A Landau-level droplet of six spin-polarized fermions at L = 20 with V₁ repulsion: bounds from smaller clusters

Six spin-polarized fermions in the plane are restricted to one Landau level, with orbitals of angular momentum 0, 1, 2, … and total angular momentum L = 20, which leaves 7 states. A pair of relative angular momentum m (odd) has the energy V_m = 1 at m = 1 and 0 beyond. Bound the least interaction energy E.

Bounds are rounded outwards (lower ones down, upper ones up), the certificate's constant down, and the first term of each S(x) up. Gaps come from the printed numbers.

The energy is Σ V_m n_m, where n_m ≥ 0 is the mean number of pairs with that m, so conditions on the n_m bound it from below. The m of the 15 pairs sum to 6/2 times the part of L that isn't in the centre of mass, so Σ m n_m ≤ 6·20/2 = 60, a mean m ≤ 4. That allows n₃ = 15, so it gives only E ≥ 0.

The guiding-centre structure factor at wave number √x is a mean square. Averaged over directions, that says S(x) = 3 exp(x/2) + Σ n_m L_m(x) ≥ 0, with Laguerre's L_m. With the first term rounded up, that optimum has S(1) ≈ 4.95 + 15·(−0.667) ≈ −5.1. Imposing it at 19 points up to x = 5 gives 2.62, at n₁ ≈ 2.63, n₃ ≈ 8.99 and n₉ ≈ 3.38 (rounded afterwards). The rounded certificate is V_m ≥ 1.1637 − 0.164 m + 1.008 L_m(1) for m = 1, 3, …, 19, so E ≥ 15·1.1637 − 0.164·60 − 1.008·4.95 ≥ 2.62.

Clusters give another bound. Let e_k(M) be the least energy of k particles with angular momentum M. Any k of the six have the same energy per pair as the whole, and a mean internal M ≤ 20(k − 1)/5, so the lower convex hull of e_k over all M ≤ 20 bounds that energy. Only M near the mean are listed, but the hull also takes in the others, bounded by diagonalization or by the hull for k − 1.
k = 3, mean M ≤ 8: for M = 3 to 13, e₃ ≥ 2.25, 2.25, 1.6875, 0.5625, 0.5625, 0.5625, 0, 0, 0, 0, 0. The one internal state at M = 6 has (9 V₁ + 30 V₃ + 9 V₅)/16. The hull rests on M = 6 and 9, so E ≥ (15/3)·[(1/3)·0.5625 + (2/3)·0] ≥ 0.93.
k = 4, mean M ≤ 12: for M = 7 to 17, e₄ ≥ 3.6249, 3.2499, 2.4374, 1.5335, 1.5335, 1.2918, 1.2918, 0.4567, 0.4567, 0.4567, 0.4567. The hull rests on M = 10 and 14, so E ≥ (15/6)·[(1/2)·1.5335 + (1/2)·0.4567] ≥ 2.48.
k = 5, mean M ≤ 16: for M = 11 to 20, e₅ ≥ 5.0781, 4.8046, 4.1796, 3.388, 2.7816, 2.7816, 2.5569, 1.9021, 1.9021, 1.3352. The hull rests on M = 15 and 18, so E ≥ (15/10)·[(2/3)·2.7816 + (1/3)·1.9021] ≥ 3.73.

From above, the best single configuration, in the orbitals 0, 2, 3, 4, 5, 6, has n₁, n₃, …, n₁₅ ≈ 4.93, 3.97, 2.35, 2.11, 1.19, 0.45, 0, 0 and, from all its unrounded n_m, E ≤ 4.94. Diagonalization gives 4.56, 4.45, 2.41, 1.79, 1.21, 0.50, 0.09, 0 and E ≤ 4.56.
bound | largest matrix | E ≥ | gap/4.56 | time
pairs | 1 | 0.00 | 100% | –
pairs and S(x) | 1 | 2.62 | 43% | 7 ms
k = 3 | 14 | 0.93 | 80% | 10 ms
k = 4 | 27 | 2.48 | 46% | 10 ms
k = 5 | 30 | 3.73 | 18% | 10 ms

For L = 17 to 22, the best of these methods, rerun at each L, put E in [5.13, 6.38], [4.58, 5.88], [4.08, 5.19], [3.73, 4.56], [3.38, 4.21], [3.02, 4.21].